A donor in a prolate valley and a magnetic field

The masses along x, y and z are 1, 1 and 5. In effective atomic units H = ½(p_x + A_x)² + ½(p_y + A_y)² + 0.1p_z² − 1/r, with A = 0.25(−y, x, 0) for a field B = 0.5. Enclose E, the lowest level with L_z = m = 0 and even parity under z → −z, in the 3D continuum.

Bounds are rounded outwards (lower ones down, upper ones up). Gaps and percentages come from the printed numbers.

Without the attraction the spectrum starts at E₀ = 0.25, the lowest Landau level.

Lowering every inverse mass to 0.2 and dropping the harmonic term leaves a Coulomb level with n = 1, so E ≥ −1/(2·0.2·1²) ≥ −2.500. The kinetic energy contains 0.1(p_x² + p_y² + p_z²) and 0.4(p_x² + p_y²). Each can take part of the charge, as a Coulomb problem in 3 and 2 dimensions with n ≥ 1 and 1/2. Shares in the ratio 0.2 : 0.2 give E ≥ −1/0.8 ≥ −1.250. From above, the trial function e^(−λr) with nℓ = 1s has ⟨H⟩ = (11/30)λ² − λ + 0.0625/λ², and λ = 1.4 gives E ≤ −0.649.

To prove E ≥ ε, show that H − ε has no negative eigenvalue. For a share t of the kinetic energy, write H − ε = [t(p² + λ²)/2 − 1/r] + W. The bracket is diagonal in the Sturmians, which are Coulomb functions with the common exponent λ and ⟨1/r⟩ = 1. Its entries are tλn − 1, with n = radial nodes + ℓ + 1, so only the first few are negative. W is a sum of squares ‖Xψ‖². Projecting each Xψ on a few Sturmians can only lower it, and leaves a finite matrix (Bazley–Fox).

Take t = 0.2, λ = 3.4 and ε = −0.957, so that W = 0.4|p_x − ip_y − 0.25i(x − iy)|² + 0.00625(x² + y²) + 0.001 in this sector, where |X|² means X†X. Drop the last term, which is positive. Let c₁ to c₈ be ψ's coefficients on (nℓ) = 1s, 2s, 3s, 3d, 4s, 4d, 5s, 5d. The bracket is nonnegative on all others, and on these it gives
  −0.32c₁² + 0.36c₂² + 1.04c₃² + 1.04c₄² + 1.72c₅² + 1.72c₆² + 2.4c₇² + 2.4c₈².
Projected on n ≤ 3, the term in |p_x − ip_y − 0.25i(x − iy)|² adds
  0.7584(c₁ + 0.5585c₂ − 0.5959c₃ + 0.8732c₄ − 0.3982c₅ + 0.3750c₆ + 0.01734c₇ − 0.01451c₈)²
  + 0.7427(c₂ + 0.1857c₃ − 0.07684c₄ − 0.9098c₅ + 0.8595c₆ + 0.03749c₇ − 0.03137c₈)².
The term in x² + y² adds
  3.180e-4(c₁ − (3√2/2)c₂ + √3 c₃ − (√6/2)c₄ − (1/2)c₅ + (1/2)c₆)²
  + 7.951e-4(c₂ − √6 c₃ + (2√3/5)c₄ + (3√2/2)c₅ − (9√2/10)c₆ − (√10/5)c₇ + (√7/5)c₈)².
The sum has the diagonal 0.439, 1.34, 1.34, 1.62, 2.46, 2.38, 2.40, 2.40. Eliminating c₈ down to c₁ gives the pivots 2.40, 2.40, 2.38, 2.25, 1.60, 1.24, 0.882, 0.038. With no negative pivots, E ≥ −0.957.

Now every square is projected on n ≤ N + 1 and ℓ ≤ max ℓ + 1. The upper bound is Rayleigh–Ritz's on n ≤ N, with its own λ, and both are checked in interval arithmetic.
N | max ℓ | functions | λ | t | lower | upper | gap/binding | seconds, given λ
1 | 0 | 1 | 3.5 | 0.183 | −0.93 | −0.64 | 0.29 | 0.06
2 | 1 | 2 | 3 | 0.2 | −0.91 | −0.65 | 0.26 | 0.08
3 | 2 | 4 | 3.5 | 0.16 | −0.790 | −0.739 | 0.051 | 0.08
5 | 4 | 9 | 4 | 0.12 | −0.7677 | −0.7549 | 0.013 | 0.1
7 | 6 | 16 | 5 | 0.079 | −0.7616 | −0.7572 | 0.0044 | 0.06
10 | 9 | 30 | 5 | 0.079 | −0.7596 | −0.75811 | 0.0015 | 0.07
14 | 13 | 56 | 6 | 0.055 | −0.75872 | −0.758274 | 4.4e-4 | 0.07
20 | 17 | 108 | 8 | 0.031 | −0.75842 | −0.758296 | 1.2e-4 | 0.1
28 | 21 | 198 | 10 | 0.02 | −0.758335 | −0.7583001 | 3.5e-5 | 0.1
40 | 27 | 378 | 15 | 0.0089 | −0.7583100 | −0.7583007 | 9.2e-6 | 0.3
55 | 35 | 684 | 20 | 0.005 | −0.7583037 | −0.7583008 | 2.9e-6 | 0.9
The binding energy obeys 1.0083008 ≤ E₀ − E ≤ 1.0083037, and relative gaps use its lower end. The earlier lower bounds fall short of the best upper one by 173% (heaviest mass), 49% (split charge) and 20% (the worked projection).

At N = 28 and ε = −0.758335, W = 0.49|p_x − ip_y − 0.25i(x − iy)|² + 0.000625(x² + y²) + 0.09p_z² + 0.003335. Without the term in |p_x − ip_y − 0.25i(x − iy)|², the bound is −9.7; without x² + y², the bound is −0.75896; without p_z², the bound is −1.20.

Keeping only the lowest angular momenta, at N = 28 and the same λ, with t searched afresh:
max ℓ | its weight in ψ at N = 55 (uncertified) | lower | upper
0 | 0.9174 | −1.02 | −0.65
2 | 0.0762 | −0.773 | −0.743
4 | 0.0058 | −0.7597 | −0.7565
6 | 4.8e-4 | −0.75848 | −0.75809
8 | 4.3e-5 | −0.758350 | −0.758276

The best Ritz function's moments (uncertified), with the first trial's in brackets, are ⟨1/r⟩ ≈ 1.64 (1.40), ⟨x² + y²⟩ ≈ 0.984 (1.02), ⟨z²⟩ ≈ 0.156 (0.510), ⟨p_x² + p_y²⟩ ≈ 1.31 (1.31) and ⟨p_z²⟩ ≈ 1.98 (0.653).

Other levels, bounded the same way:
sector | level | lower | upper | level − E ≥ | ≤
m = 0, odd in z | 1 | −0.2077 | −0.2076 | 0.5506 | 0.5508
m = −1, even in z | 1 | −0.1716 | −0.1715 | 0.5867 | 0.5869
m = −1, odd in z | 1 | −0.0372 | −0.0371 | 0.7211 | 0.7213

Varying B:
B | E₀ | binding at least | at most
0.15 | 0.075 | 0.8629 | 0.8630
0.35 | 0.175 | 0.9494 | 0.9495
0.5 | 0.25 | 1.0083 | 1.0084
0.7 | 0.35 | 1.0800 | 1.0802